Young-diagram inequalities for an SU(4) strip with four sites, one pentagon and one pendant site per cell

For each n ∈ ℤ, the sites aₙ, bₙ, cₙ and dₙ have four states (colours), P swaps two sites, and

H = Σₙ [P(aₙ, bₙ) + P(aₙ, cₙ) + P(cₙ, bₙ₊₁) + P(bₙ, aₙ₊₁) + P(cₙ, dₙ)].

Bound the ground-state energy per cell, e, in exact rationals.

Bounds are rounded outwards (lower ones down, upper ones up), but values after ≈ are rounded to the nearest. The gap and percentages come from the printed bounds.

Averaged over n, let x = ⟨P(aₙ, bₙ)⟩, y = ⟨P(aₙ, cₙ) + P(cₙ, bₙ₊₁)⟩/2, z = ⟨P(bₙ, aₙ₊₁)⟩ and u = ⟨P(cₙ, dₙ)⟩, so that e = x + 2y + z + u. A block here is two groups of sites, with one coupling inside each and one between them. The sum P(A) of all swaps in a group equals Σ(column − row) over the boxes of its Young diagram, which has at most four rows and is written by row lengths. The swaps across are P(A; B) = P(A ∪ B) − P(A) − P(B), and α⊗β → γ gives the diagrams of A, B and A ∪ B. A block's lowest level, averaged over its images under the lattice's symmetries, is a linear inequality on the means, and a linear program combines these.

Single bonds give x ≥ −1, y ≥ −1, z ≥ −1 and u ≥ −1, so e ≥ −1 − 2 − 1 − 1 = −5. Such blocks of three, four, five or six gain nothing in x, y, z and u alone.

Bring in the uncoupled p = ⟨P(bₙ, cₙ) + P(cₙ, aₙ₊₁)⟩/2, which must cancel in the end:
- 2P(b₁, c₁; a₁) − P(b₁, c₁) is least for [11]⊗[1] → [111], at 2(−3 + 1) − (−1) = −3, tied with [2]⊗[1] → [21], so 2x + 2y − p ≥ −3.
- P(a₁, b₁, d₁, a₂, b₂; c₁) is least for [221]⊗[1] → [2211], at −5 + 2 = −3, tied with [311]⊗[1] → [3111], so 2y + u + 2p ≥ −3.
Then e = (1/2)(2x + 2y − p) + (1/2)y + (1/4)(2y + u + 2p) + z + (3/4)u ≥ −3/2 − 1/2 − 3/4 − 1 − 3/4 = −9/2 = −4.5. An optimal point is x = −1/2, y = −1, z = −1, u = −1, p = 0.

Bring in the uncoupled q = ⟨P(aₙ, dₙ) + P(dₙ, bₙ₊₁)⟩/2, which must cancel in the end:
- P(b₁, c₁, b₂, c₂, d₂; a₂) is least for [221]⊗[1] → [2211], at −5 + 2 = −3, tied with [311]⊗[1] → [3111], so x + y + z + p + q ≥ −3.
- P(b₁, b₂, c₂, d₂; a₂) is least for [211]⊗[1] → [2111], at −5 + 2 = −3, so x + y + z + q ≥ −3.
- 2P(a₁, d₁; c₁) − P(a₁, d₁) is least for [11]⊗[1] → [111], at 2(−3 + 1) − (−1) = −3, tied with [2]⊗[1] → [21], so 2y + 2u − q ≥ −3.
Then e = (1/4)(x + y + z + p + q) + (1/4)(x + y + z + q) + (1/4)(2x + 2y − p) + (1/2)(2y + 2u − q) + (1/2)z ≥ −3/4 − 3/4 − 3/4 − 3/2 − 1/2 = −17/4 = −4.25. An optimal point is x = −3/4, y = −3/4, z = −1, u = −1, p = 0, q = −1/2.

All two-group blocks of up to six among seven consecutive sites (ordered a₁, b₁, c₁, d₁, a₂, …), with 16 unknowns, give e ≥ −139/34 ≈ −4.0882 from 10 inequalities, a separate certificate that is not printed. The uncoupled p and q were picked with hindsight, by trying subsets of the means in this program's certificate.

From above, take products of antisymmetrized blocks. A swap is −1 inside one, and between blocks its mean is the chance of equal colours. Periods of 1, 2 and 3 cells were searched.
- Single sites, repeated every cell: give colour 1 to a₁, d₁, colour 2 to b₁ and colour 3 to c₁. Then x = 0, y = 0, z = 0 and u = 0, so e ≤ 0.
- Pairs, repeated every two cells: antisymmetrize b₁a₂ in colours {1, 2}, c₁d₁ in colours {1, 2}, b₂a₃ in colours {3, 4} and c₂d₂ in colours {3, 4}. Then x = 0, y = 0, z = −1 and u = −1, so e ≤ −2.
- Up to four sites, repeated every cell: antisymmetrize a₁b₁c₁d₁ in a singlet. Then x = −1, y = (−1 + 1/4)/2 = −3/8, z = 1/4 and u = −1, so e ≤ −5/2 = −2.5.

Numerically, weighted clusters of 8 sites certify e ≥ −3.968 (0.5 s for the best cluster tried), and a matrix-product state of bond dimension 32 certifies e ≤ −3.106 (10 s). The gap between the rational bounds −139/34 (from all two-group blocks) and −5/2 is 1.588, about 36% of the best upper bound's depth below the infinite-temperature energy of 1.25.

The matrix-product state has x = −0.463, y = −0.716, z = −0.228, u = −0.982, p = 0.089 and q = −0.660 (uncertified).